Ground-space overlaps and the gap of a 4-state chain with a matrix-product ground state

On an infinite chain with the states |0⟩, |1⟩, |2⟩, |3⟩, Ω has amplitudes ⋯A(s₁)A(s₂)⋯, where
A(0) = [[2,1], [0,−1]]
A(1) = [[0,1], [2,2]]
A(2) = [[1,0], [1,1]]
A(3) = [[2,2], [−2,2]]
In H = Σhᵢ, each h projects 2 adjacent sites on the kernel of their density matrix in Ω. Bound the bulk gap Δ.

All bounds are rounded outwards (lower ones down, upper ones up). Percentages come from the printed bounds.

The entries of A(s₁)A(s₂) give the 2-site states that occur in Ω:
(1,1): 4|00⟩ + 2|01⟩ + 3|02⟩ + 2|03⟩ + 2|11⟩ + |12⟩ − 2|13⟩ + 2|20⟩ + |22⟩ + 2|23⟩ + 4|30⟩ + 4|31⟩ + 4|32⟩
(1,2): |00⟩ + 4|01⟩ + |02⟩ + 6|03⟩ − |10⟩ + 2|11⟩ + |12⟩ + 2|13⟩ + |20⟩ + |21⟩ + 2|23⟩ + 6|31⟩ + 2|32⟩ + 8|33⟩
(2,1): −2|01⟩ − |02⟩ + 2|03⟩ + 4|10⟩ + 4|11⟩ + 4|12⟩ + 2|20⟩ + 2|21⟩ + 2|22⟩ − 4|30⟩ + 4|31⟩ − 8|33⟩
(2,2): |00⟩ − 2|01⟩ − |02⟩ − 2|03⟩ + 6|11⟩ + 2|12⟩ + 8|13⟩ + 3|21⟩ + |22⟩ + 4|23⟩ − 4|30⟩ + 2|31⟩ + 2|32⟩
They span 4 of 16 dimensions. Products of length 1 span all 2×2 matrices and 2 sites have exactly 4 zero-energy states. So on any longer stretch those differ only by their end indices, and Ω is the infinite chain's only one.

Lower bounds. Let εₘ be the least nonzero level of m consecutive terms with open ends. Terms more than 1 apart commute, so their products are ≥ 0, and ‖h‖ ≤ 1. Squaring the block and adding its translates, as Knabe did, then gives Δ ≥ (mεₘ − 1)/(m − 1). Gosset and Mozgunov's weights j(m + 1 − j) on the terms give (25/21)(ε₄ − 1/5) at m = 4. A semidefinite program also finds a γ for which H² − γH splits into positive m-term pieces and positive distant products, so Δ ≥ γ.
m | largest matrix | εₘ ≥ | Knabe | Gosset–Mozgunov | unknowns in the program | γ | seconds
2 | 64 | 0.3767 | none | none | 78 | 0.132 | 0.04
3 | 256 | 0.3215 | none | 0.0298 | 1830 | 0.249 | 3
4 | 1024 | 0.3014 | 0.0685 | 0.120 | – | not run | 1

The transfer map E(X) = ΣA(s)XA(s)ᵀ is [[9,6,6,6], [−3,3,−2,5], [−3,−2,3,5], [9,1,1,10]] on X₁₁,X₁₂,X₂₁,X₂₂. From (x − 5)(x − 18)(x² − 2x + 45) = 0 its top eigenvalue is λ = 18, with left eigenvector L = [[7,3], [3,9]] and right R = [[6,1], [1,7]]. The next in modulus is 6.71e^(±0.45πi), so the correlation length is 1.01.

Inner products of n-site ground states are entries of Eⁿ:
E²: [[99,66,66,174], [15,0,−25,37], [15,−25,0,37], [165,65,65,164]]
E³: [[2061,834,834,2994], [543,177,52,335], [543,52,177,335], [2571,1219,1219,3280]]
E⁴: [[40491,16194,16194,50646], [7215,4020,3395,7753], [7215,3395,4020,7753], [45345,19925,19925,60416]]
They fix δ = ‖G_XY G_YZ − G_XYZ‖, where G projects on the zero-energy states of adjacent stretches X, Y, Z. Following Fannes, Nachtergaele and Werner, cover the chain by blocks XY of m terms, s = |X| = |Z| sites apart. Each is at least εₘ(1 − G), and those projectors add up to an operator with gap at least 1 − 2δ. Averaging over the s placements gives Δ ≥ (s/m)εₘ(1 − 2δ):
2+1+2 sites: δ ≤ 0.559, no bound
2+2+2 sites: δ ≤ 0.214, Δ ≥ (2/3)·0.3215·0.572 ≥ 0.122
3+2+3 sites: δ ≤ 0.208, Δ ≥ (3/4)·0.3014·0.584 ≥ 0.132
Nachtergaele's martingale method instead sorts an excitation by the leftmost site Z at which it leaves the ground space. If YZ has n sites and m terms, X is infinite and δ√n < 1, then Δ ≥ εₘ(1 − δ√n)²/m:
∞+2+1 sites: δ ≤ 0.216, δ√3 ≤ 0.375, Δ ≥ 0.3767·0.625²/2 ≥ 0.0735
∞+3+1 sites: δ ≤ 0.0765, δ√4 ≤ 0.153, Δ ≥ 0.3215·0.847²/3 ≥ 0.0768
∞+4+1 sites: δ ≤ 0.0249, δ√5 ≤ 0.056, Δ ≥ 0.3014·0.944²/4 ≥ 0.0671

One site has density matrix [[254,30,82,128], [30,685,343,364], [82,343,219,176], [128,364,176,840]]/1998. A single mode Σₓe^(ikx)(Oₓ − ⟨O⟩)Ω is orthogonal to Ω, so Δ is at most its energy f/S, where f and S are the Fourier sums over all x of ⟨O₀†HOₓ⟩ and of the connected Cₓ = ⟨O₀†Oₓ⟩. Cₓ and S come from unrounded values. The 9 best distinct bounds from the |s⟩⟨t|, with k the best multiple of π/2 or π/3 for each O:
O | ⟨O⟩ | C₀, C₁, C₂ | f | k | S | Δ ≤
|0⟩⟨1| | 5/333 | 0.343, −0.0134, −0.00527 | 0.457 − 0.0915 cos k | π/3 | 0.343 | 1.20
|0⟩⟨2| | 41/999 | 0.108, 0.00549, 0.00267 | 0.142 − 0.00853 cos k | 0 | 0.121 | 1.11
|1⟩⟨0| | 5/333 | 0.127, −0.0134, −0.00527 | 0.167 − 0.0375 cos k | π/3 | 0.127 | 1.17
|1⟩⟨2| | 0.172 | 0.0801, 0.00328, 0.00549 | 0.111 + 0.000468 cos k | 0 | 0.0958 | 1.17
|1⟩⟨3| | 182/999 | 0.387, 0.0384, −0.0163 | 0.535 + 0.0602 cos k | π/2 | 0.430 | 1.25
|3⟩⟨0| | 64/999 | 0.123, −0.00544, −0.0207 | 0.1143 − 0.01931 cos k | π/2 | 0.1703 | 0.672
|3⟩⟨1| | 182/999 | 0.310, 0.0384, −0.0163 | 0.2082 − 0.02334 cos k | 0 | 0.3658 | 0.506
|3⟩⟨2| | 88/999 | 0.102, 0.0321, 0.00436 | 0.06746 + 0.009460 cos k | 0 | 0.1813 | 0.425
|3⟩⟨3| | 140/333 | 0.244, −0.00414, 0.00911 | 0.335 − 0.0336 cos k | 0 | 0.254 | 1.19
Optimizing a plane wave of one tensor that replaces the A's on 1, 2, 3, 4 sites (12, 48, 192, 768 parameters, 3 s) gives Δ ≤ 0.284, 0.275, 0.274, 0.273 at k = 7π/16.

So 0.249 ≤ Δ ≤ 0.273, a width of 8.8% of the upper bound. Overlapping blocks reach 48% of the upper bound, and the martingale method 28%.